Frustration among 13 commuting Pauli strings on six qubits

Each site has a spin ½ with Pauli matrices X, Y, Z, and a string is a product of these. Using the relations among its commuting terms, find the lowest eigenvalue E₀ of
  (a) H = X₁Z₂ − Z₄X₆ + Y₁Y₂X₅ − Z₂Z₃Z₅ − X₃Z₄X₅ + Z₃X₄Y₆ + X₃X₅X₆ − Z₁X₂X₃Z₄ + Y₁X₂Z₃Y₅ + X₁Y₃Z₄Y₅ + X₁Y₃Y₅X₆ + Z₂X₄Z₅Y₆ − Z₂Y₄Z₅Z₆
  (b) H = 2Z₁X₂ + 2Z₄X₆ − 2X₁Z₂Y₅ − Z₁Z₃Z₅ − 2X₃Z₄Y₅ − Z₃X₄Z₆ + 2X₁Z₂X₃Z₄ − Z₁X₂Z₄X₆ − Z₁Y₃Z₄X₅ − Z₁X₄Z₅Z₆ − Z₁Y₄Z₅Y₆ − 2X₂Y₃X₅X₆ − X₂Y₄Z₅Y₆
  (c) H = −X₁Z₂ − 3X₄X₆ + Y₁X₂X₅ + X₃X₄X₅ + 2Z₃Y₄Y₆ − 2X₃X₅X₆ − 2Y₁X₂X₃X₄ − 2Y₁Y₂Z₃Y₅ − 2Z₁X₂Z₃Y₅ + 2X₁Z₂X₄X₆ − 3X₁Y₃Y₅X₆ − 2X₁Y₄Z₅Y₆ − 3Z₂Z₄Z₅Z₆
  (d) H = −4Z₁Z₂ − 5Z₄Z₆ − 4X₁X₂Z₅ + 5Y₁Y₂Z₅ − 3Z₁Y₃X₅ + 5Y₃X₄X₆ + 3Z₃Z₅Z₆ − 3Y₁X₂Y₃Y₅ − 4Z₁X₃Z₄Y₅ − 5Z₁X₄X₅X₆ + 4Z₂X₃Z₄Y₅ − 4Z₂X₃Y₅Z₆ + 5X₃Y₄Z₅X₆

(a) Give each string the sign that H favours: g₁ = −X₁Z₂, g₂ = Z₄X₆, g₃ = −Y₁Y₂X₅, g₄ = Z₂Z₃Z₅, g₅ = X₃Z₄X₅, g₆ = −Z₃X₄Y₆, g₇ = −X₃X₅X₆, g₈ = Z₁X₂X₃Z₄, g₉ = −Y₁X₂Z₃Y₅, g₁₀ = −X₁Y₃Z₄Y₅, g₁₁ = −X₁Y₃Y₅X₆, g₁₂ = −Z₂X₄Z₅Y₆, g₁₃ = Z₂Y₄Z₅Z₆. With the projectors uₖ = (1 − gₖ)/2,
  H = −13 + 2u₁ + 2u₂ + 2u₃ + 2u₄ + 2u₅ + 2u₆ + 2u₇ + 2u₈ + 2u₉ + 2u₁₀ + 2u₁₁ + 2u₁₂ + 2u₁₃.

Where a product is −1, at least one factor is −1. Among the frustrated products are
  g₂g₅g₇ = (X₃X₅X₆)(−X₃X₅X₆) = −1, so u₂ + u₅ + u₇ ≥ 1
  g₈g₉g₁₀ = (X₁Y₃Z₄Y₅)(−X₁Y₃Z₄Y₅) = −1, so u₈ + u₉ + u₁₀ ≥ 1
With weights 2 and 2 they add up to 2u₂ + 2u₅ + 2u₇ + 2u₈ + 2u₉ + 2u₁₀ ≥ 4. No coefficient exceeds H's, so E₀ ≥ −13 + 4 = −9.

The strings g₁, g₂, g₃, g₄, g₅ and g₆ are independent, so some state has g₁ = g₂ = g₃ = g₄ = g₆ = 1, g₅ = −1. In it
  g₇ = −g₂g₅ = 1
  g₈ = g₁g₃g₅ = −1
  g₉ = g₃g₄ = 1
  g₁₀ = −g₁g₄g₅ = 1
  g₁₁ = −g₁g₂g₄g₅ = 1
  g₁₂ = g₄g₆ = 1
  g₁₃ = g₂g₄g₆ = 1
It pays for g₅ and g₈, and has energy −13 + 2 + 2 = −9. The bounds meet, so E₀ = −9.

(b) Let g₁ = −Z₁X₂, g₂ = −Z₄X₆, g₃ = X₁Z₂Y₅, g₄ = Z₁Z₃Z₅, g₅ = X₃Z₄Y₅, g₆ = Z₃X₄Z₆, g₇ = −X₁Z₂X₃Z₄, g₈ = Z₁X₂Z₄X₆, g₉ = Z₁Y₃Z₄X₅, g₁₀ = Z₁X₄Z₅Z₆, g₁₁ = Z₁Y₄Z₅Y₆, g₁₂ = X₂Y₃X₅X₆, g₁₃ = X₂Y₄Z₅Y₆. Then
  H = −19 + 4u₁ + 4u₂ + 4u₃ + 2u₄ + 4u₅ + 2u₆ + 4u₇ + 2u₈ + 2u₉ + 2u₁₀ + 2u₁₁ + 4u₁₂ + 2u₁₃.

Among the frustrated products are
  g₂g₁₀g₁₁ = (−Z₁Y₄Z₅Y₆)(Z₁Y₄Z₅Y₆) = −1, so u₂ + u₁₀ + u₁₁ ≥ 1
  g₃g₅g₇ = (X₁Z₂X₃Z₄)(−X₁Z₂X₃Z₄) = −1, so u₃ + u₅ + u₇ ≥ 1
With weights 2 and 4 they add up to 2u₂ + 4u₃ + 4u₅ + 4u₇ + 2u₁₀ + 2u₁₁ ≥ 6, so E₀ ≥ −19 + 6 = −13.

The strings g₁, g₂, g₃, g₄, g₅ and g₆ are independent, so some state has g₁ = g₂ = g₃ = g₄ = g₅ = g₆ = 1. In it
  g₇ = −g₃g₅ = −1
  g₈ = g₁g₂ = 1
  g₉ = g₄g₅ = 1
  g₁₀ = g₄g₆ = 1
  g₁₁ = −g₂g₄g₆ = −1
  g₁₂ = g₁g₂g₄g₅ = 1
  g₁₃ = g₁g₂g₄g₆ = 1
It pays for g₇ and g₁₁, and has energy −19 + 4 + 2 = −13. The bounds meet, so E₀ = −13.

(c) Let g₁ = X₁Z₂, g₂ = X₄X₆, g₃ = −Y₁X₂X₅, g₄ = −X₃X₄X₅, g₅ = −Z₃Y₄Y₆, g₆ = X₃X₅X₆, g₇ = Y₁X₂X₃X₄, g₈ = Y₁Y₂Z₃Y₅, g₉ = Z₁X₂Z₃Y₅, g₁₀ = −X₁Z₂X₄X₆, g₁₁ = X₁Y₃Y₅X₆, g₁₂ = X₁Y₄Z₅Y₆, g₁₃ = Z₂Z₄Z₅Z₆. Then
  H = −26 + 2u₁ + 6u₂ + 2u₃ + 2u₄ + 4u₅ + 4u₆ + 4u₇ + 4u₈ + 4u₉ + 4u₁₀ + 6u₁₁ + 4u₁₂ + 6u₁₃.

Among the frustrated products are
  g₂g₄g₆ = (−X₃X₅X₆)(X₃X₅X₆) = −1, so u₂ + u₄ + u₆ ≥ 1
  g₁g₂g₁₂g₁₃ = (X₁Z₂X₄X₆)(X₁Y₄Z₅Y₆)(Z₂Z₄Z₅Z₆) = (−Z₂Z₄Z₅Z₆)(Z₂Z₄Z₅Z₆) = −1, so u₁ + u₂ + u₁₂ + u₁₃ ≥ 1
  g₃g₆g₉g₁₁ = (−Y₁X₂X₃X₆)(Z₁X₂Z₃Y₅)(X₁Y₃Y₅X₆) = (−X₁Y₃Y₅X₆)(X₁Y₃Y₅X₆) = −1, so u₃ + u₆ + u₉ + u₁₁ ≥ 1
  g₇g₈g₁₀g₁₁ = (Z₂Y₃X₄Y₅)(−X₁Z₂X₄X₆)(X₁Y₃Y₅X₆) = (−X₁Y₃Y₅X₆)(X₁Y₃Y₅X₆) = −1, so u₇ + u₈ + u₁₀ + u₁₁ ≥ 1
With weights 2, 2, 2 and 4 they add up to 2u₁ + 4u₂ + 2u₃ + 2u₄ + 4u₆ + 4u₇ + 4u₈ + 2u₉ + 4u₁₀ + 6u₁₁ + 2u₁₂ + 2u₁₃ ≥ 10, so E₀ ≥ −26 + 10 = −16.

The strings g₁, g₂, g₃, g₄, g₅ and g₈ are independent, so some state has g₁ = g₃ = g₄ = g₈ = −1, g₂ = g₅ = 1. In it
  g₆ = −g₂g₄ = 1
  g₇ = g₃g₄ = 1
  g₉ = g₁g₈ = 1
  g₁₀ = −g₁g₂ = 1
  g₁₁ = g₁g₂g₃g₄g₈ = 1
  g₁₂ = −g₁g₃g₅g₈ = 1
  g₁₃ = g₂g₃g₅g₈ = 1
It pays for g₁, g₃, g₄ and g₈, and has energy −26 + 2 + 2 + 2 + 4 = −16. The bounds meet, so E₀ = −16.

(d) Let g₁ = Z₁Z₂, g₂ = Z₄Z₆, g₃ = X₁X₂Z₅, g₄ = −Y₁Y₂Z₅, g₅ = Z₁Y₃X₅, g₆ = −Y₃X₄X₆, g₇ = −Z₃Z₅Z₆, g₈ = Y₁X₂Y₃Y₅, g₉ = Z₁X₃Z₄Y₅, g₁₀ = Z₁X₄X₅X₆, g₁₁ = −Z₂X₃Z₄Y₅, g₁₂ = Z₂X₃Y₅Z₆, g₁₃ = −X₃Y₄Z₅X₆. Then
  H = −54 + 8u₁ + 10u₂ + 8u₃ + 10u₄ + 6u₅ + 10u₆ + 6u₇ + 6u₈ + 8u₉ + 10u₁₀ + 8u₁₁ + 8u₁₂ + 10u₁₃.

Among the frustrated products are
  g₁g₉g₁₁ = (Z₂X₃Z₄Y₅)(−Z₂X₃Z₄Y₅) = −1, so u₁ + u₉ + u₁₁ ≥ 1
  g₂g₁₁g₁₂ = (−Z₂X₃Y₅Z₆)(Z₂X₃Y₅Z₆) = −1, so u₂ + u₁₁ + u₁₂ ≥ 1
  g₅g₆g₁₀ = (−Z₁X₄X₅X₆)(Z₁X₄X₅X₆) = −1, so u₅ + u₆ + u₁₀ ≥ 1
  g₉g₁₀g₁₃ = (X₃Y₄Z₅X₆)(−X₃Y₄Z₅X₆) = −1, so u₉ + u₁₀ + u₁₃ ≥ 1
  g₂g₆g₇g₁₃ = (Y₃Y₄Y₆)(−Z₃Z₅Z₆)(−X₃Y₄Z₅X₆) = (X₃Y₄Z₅X₆)(−X₃Y₄Z₅X₆) = −1, so u₂ + u₆ + u₇ + u₁₃ ≥ 1
  g₄g₇g₈g₁₂ = (Y₁Y₂Z₃Z₆)(Y₁X₂Y₃Y₅)(Z₂X₃Y₅Z₆) = (−Z₂X₃Y₅Z₆)(Z₂X₃Y₅Z₆) = −1, so u₄ + u₇ + u₈ + u₁₂ ≥ 1
With weights 4, 4, 6, 4, 2 and 4 they add up to 4u₁ + 6u₂ + 4u₄ + 6u₅ + 8u₆ + 6u₇ + 4u₈ + 8u₉ + 10u₁₀ + 8u₁₁ + 8u₁₂ + 6u₁₃ ≥ 24, so E₀ ≥ −54 + 24 = −30.

The strings g₁, g₂, g₃, g₅, g₆ and g₇ are independent, so some state has g₁ = g₂ = g₃ = g₅ = g₆ = 1, g₇ = −1. In it
  g₄ = g₁g₃ = 1
  g₈ = g₃g₅ = 1
  g₉ = −g₂g₅g₇ = 1
  g₁₀ = −g₅g₆ = −1
  g₁₁ = g₁g₂g₅g₇ = −1
  g₁₂ = −g₁g₅g₇ = 1
  g₁₃ = −g₂g₆g₇ = 1
It pays for g₇, g₁₀ and g₁₁, and has energy −54 + 6 + 10 + 8 = −30. The bounds meet, so E₀ = −30.